Bounds on H₇⁵⁺ (centred octahedron, R = 1.25 bohr) carried over from other molecules

Two electrons move in the continuum around fixed nuclei: H(2) and H(3) are the poles of a regular octahedron and H(4), H(5), H(6) and H(7) go round its equator, all at a distance R from H(1) at its centre, where R = 1.25. In atomic units Ĥ = h₁ + h₂ + 1/r₁₂, with h = −∇²/2 − 1/r_H(1) − 1/r_H(2) − 1/r_H(3) − 1/r_H(4) − 1/r_H(5) − 1/r_H(6) − 1/r_H(7). Energies omit the nuclear repulsion, 6·1/1.25 + 12·1/1.7678 + 3·1/2.5 ≈ 12.788. The point group is Oh, with H(1) at (0, 0, 0) and H(2) at (0, 1.25, 0) and the others placed by symmetry. How well do certified results for other charges and sizes bound the energy E of its lowest singlet and triplet, with no new integral?

Bounds are rounded outwards (lower ones down, upper ones up), with L/κ and its weighted sum rounded down and the cost of missing charge up. Percentages come from the printed numbers.

Let another molecule have the certified lower bound L, and fit on some of these centres when enlarged κ times. Scaling gives κT − ΣZ/r + 1/r₁₂ ≥ L/κ with its charges Z, where T is the kinetic energy. Averaging over equivalent placings shares those charges out. From a library of solved molecules of comparable charge and size, a linear program picks some, with weights w that use no more repulsion than Ĥ has (Σw ≤ 1), and leave a share t = 1 − Σwκ ≥ 0 of T. If charges totalling z are missing once w is rounded down, they and tT are bounded like a hydrogenic atom, which costs z²/t for singlets and 5z²/(8t) for triplets. Then E is at least Σ wL/κ less that cost. Each row names a molecule, its charges and the centres that it is put on, and κ is the first two centres' distance here over that in the molecule (rounded up if irrational). The linear program is run with molecules of up to two, six and then seven centres, and a run is left out if it closes under a tenth of the remaining gap to the direct upper bound below.

singlets of diatomics | L | κ | Z at H(1) | Z at H(2) | L/κ | w
Li₂⁴⁺ (3, 3) on H(2), H(3) | −10.670 | 2.5/3 = 5/6 | 0 | 1 | −12.804 | 0.625
Be₂⁶⁺ (4, 4) on H(1), H(2) | −23.854 | 1.25/1 = 1.25 | 4 | 2/3 | −19.084 | 0.25
B₂⁸⁺ (5, 5) on H(2), H(3) | −32.327 | 2.5/1.25 = 2 | 0 | 5/3 | −16.164 | 0.013
B₂⁸⁺ (5, 5) on H(2), H(3) | −29.508 | 2.5/2 = 1.25 | 0 | 5/3 | −23.607 | 0.111
weighted sum |  | 11977/12000 | 1 | 599/600 | −15.6041 | 0.999

With z = 6·1/600 and t = 23/12000, E ≥ −15.6041 − 0.0522 = −15.6563.

singlets of up to six centres | L | κ | Z at H(1) | Z at H(2) | L/κ | w
H₆⁴⁺ (1, 1, 1, 1, 1, 1) on H(2), H(3), H(4), H(5), H(6), H(7) | −4.413 | 2.5/4.242641 ≈ 0.58926 | 0 | 1 | −7.490 | 0.462
H₅³⁺ (1, 1, 1, 1, 1) on H(1), H(2), H(4), H(3), H(6) | −4.372 | 1.25/2 = 0.625 | 1 | 2/3 | −6.996 | 0.074
He₃H₂⁶⁺ (2, 2, 1, 2, 1) on H(1), H(2), H(4), H(3), H(6) | −17.071 | 1.25/0.8 = 1.5625 | 2 | 1 | −10.926 | 0.387
He₅⁸⁺ (2, 2, 2, 2, 2) on H(1), H(2), H(4), H(3), H(6) | −15.761 | 1.25/1.25 = 1 | 2 | 4/3 | −15.761 | 0.074
weighted sum |  | 0.99717562 | 0.996 | 0.997 | −9.3728 | 0.997

With z = 0.004 + 6·0.003 and t = 0.00282438, E ≥ −9.3728 − 0.1714 = −9.5442. From above, the library's best singlet trial function for this shape, that of LiH₆⁷⁺ (3, 1, 1, 1, 1, 1, 1) on H(1), H(2), H(3), H(4), H(5), H(6), H(7), with κ = 1.25, has T ≤ 7.937, 1/r₁₂ ≤ 1.670 and Σ1/r ≥ 5.602 at H(1) and 1.988 at H(2)/H(3)/H(4)/H(5)/H(6)/H(7), so E ≤ 7.937/1.25² + (1.670 − 5.602 − 6·1.988)/1.25 ≤ −7.608.

triplets of diatomics | L | κ | Z at H(1) | Z at H(2) | L/κ | w
Li₂⁴⁺ (3, 3) on H(2), H(3) | −10.670 | 2.5/3 = 5/6 | 0 | 1 | −12.804 | 0.629
Be₂⁶⁺ (4, 4) on H(1), H(2) | −22.842 | 1.25/1 = 1.25 | 4 | 2/3 | −18.274 | 0.25
B₂⁸⁺ (5, 5) on H(2), H(3) | −29.508 | 2.5/2 = 1.25 | 0 | 5/3 | −23.607 | 0.104
CB⁹⁺ (6, 5) on H(2), H(3) | −38.546 | 2.5/1.25 = 2 | 0 | 11/6 | −19.273 | 0.016
weighted sum |  | 749/750 | 1 | 599/600 | −15.3858 | 0.999

With z = 6·1/600 and t = 1/750, E ≥ −15.3858 − 0.0469 = −15.4327.

triplets of up to six centres | L | κ | Z at H(1) | Z at H(2) | L/κ | w
H₆⁴⁺ (1, 1, 1, 1, 1, 1) on H(2), H(3), H(4), H(5), H(6), H(7) | −4.140 | 2.5/4.242641 ≈ 0.58926 | 0 | 1 | −7.026 | 0.374
He₅H⁹⁺ (2, 2, 2, 2, 2, 1) on H(2), H(3), H(4), H(5), H(6), H(7) | −17.883 | 2.5/1.767767 ≈ 1.41422 | 0 | 11/6 | −12.646 | 0.125
HeH₄⁴⁺ (2, 1, 1, 1, 1) on H(1), H(2), H(4), H(3), H(6) | −8.726 | 1.25/1 = 1.25 | 2 | 2/3 | −6.981 | 0.407
He₅⁸⁺ (2, 2, 2, 2, 2) on H(1), H(2), H(4), H(3), H(6) | −14.484 | 1.25/1.25 = 1 | 2 | 4/3 | −14.484 | 0.092
weighted sum |  | 0.99791074 | 0.998 | 5983/6000 | −8.3823 | 0.998

With z = 0.002 + 6·17/6000 and t = 0.00208926, E ≥ −8.3823 − 0.1080 = −8.4903.

triplets of up to seven centres | L | κ | Z at H(1) | Z at H(2) | L/κ | w
H₆⁴⁺ (1, 1, 1, 1, 1, 1) on H(2), H(3), H(4), H(5), H(6), H(7) | −4.140 | 2.5/4.242641 ≈ 0.58926 | 0 | 1 | −7.026 | 0.412
He₅H⁹⁺ (2, 2, 2, 2, 2, 1) on H(2), H(3), H(4), H(5), H(6), H(7) | −17.883 | 2.5/1.767767 ≈ 1.41422 | 0 | 11/6 | −12.646 | 0.138
LiH₆⁷⁺ (3, 1, 1, 1, 1, 1, 1) on H(1), H(2), H(3), H(4), H(5), H(6), H(7) | −15.676 | 1.25/1 = 1.25 | 3 | 1 | −12.541 | 0.102
HeH₄⁴⁺ (2, 1, 1, 1, 1) on H(1), H(2), H(4), H(3), H(6) | −8.726 | 1.25/1 = 1.25 | 2 | 2/3 | −6.981 | 0.346
weighted sum |  | 0.99793748 | 0.998 | 2993/3000 | −8.3345 | 0.998

With z = 0.002 + 6·7/3000 and t = 0.00206252, E ≥ −8.3345 − 0.0776 = −8.4121. From above, the library's best triplet trial function for this shape, that of LiH₆⁷⁺ (3, 1, 1, 1, 1, 1, 1) on H(1), H(2), H(3), H(4), H(5), H(6), H(7), with κ = 1.25, has T ≤ 7.089, 1/r₁₂ ≤ 0.913 and Σ1/r ≥ 4.088 at H(1) and 1.901 at H(2)/H(3)/H(4)/H(5)/H(6)/H(7), so E ≤ 7.089/1.25² + (0.913 − 4.088 − 6·1.901)/1.25 ≤ −7.127.

Solving this system directly shows the losses. In brackets is each bound's distance from the direct upper bound, relative to the ionization energy (the ion's ground energy, from a separate trial function, less this level's upper bound: −4.986 + 9.074 = 4.088 for ¹A₁g, −4.986 + 7.972 = 2.986 for ³T₁u):

spin | direct enclosure | direct, without electron repulsion | carried lower bounds | carried upper bound
singlet | [−9.074528, −9.074143] | −9.974 (22%) | −15.6563 (161%), −9.5442 (11%) | −7.608 (36%)
triplet | [−7.972899, −7.972611] | −8.568 (20%) | −15.4327 (250%), −8.4903 (17%), −8.4121 (15%) | −7.127 (28%)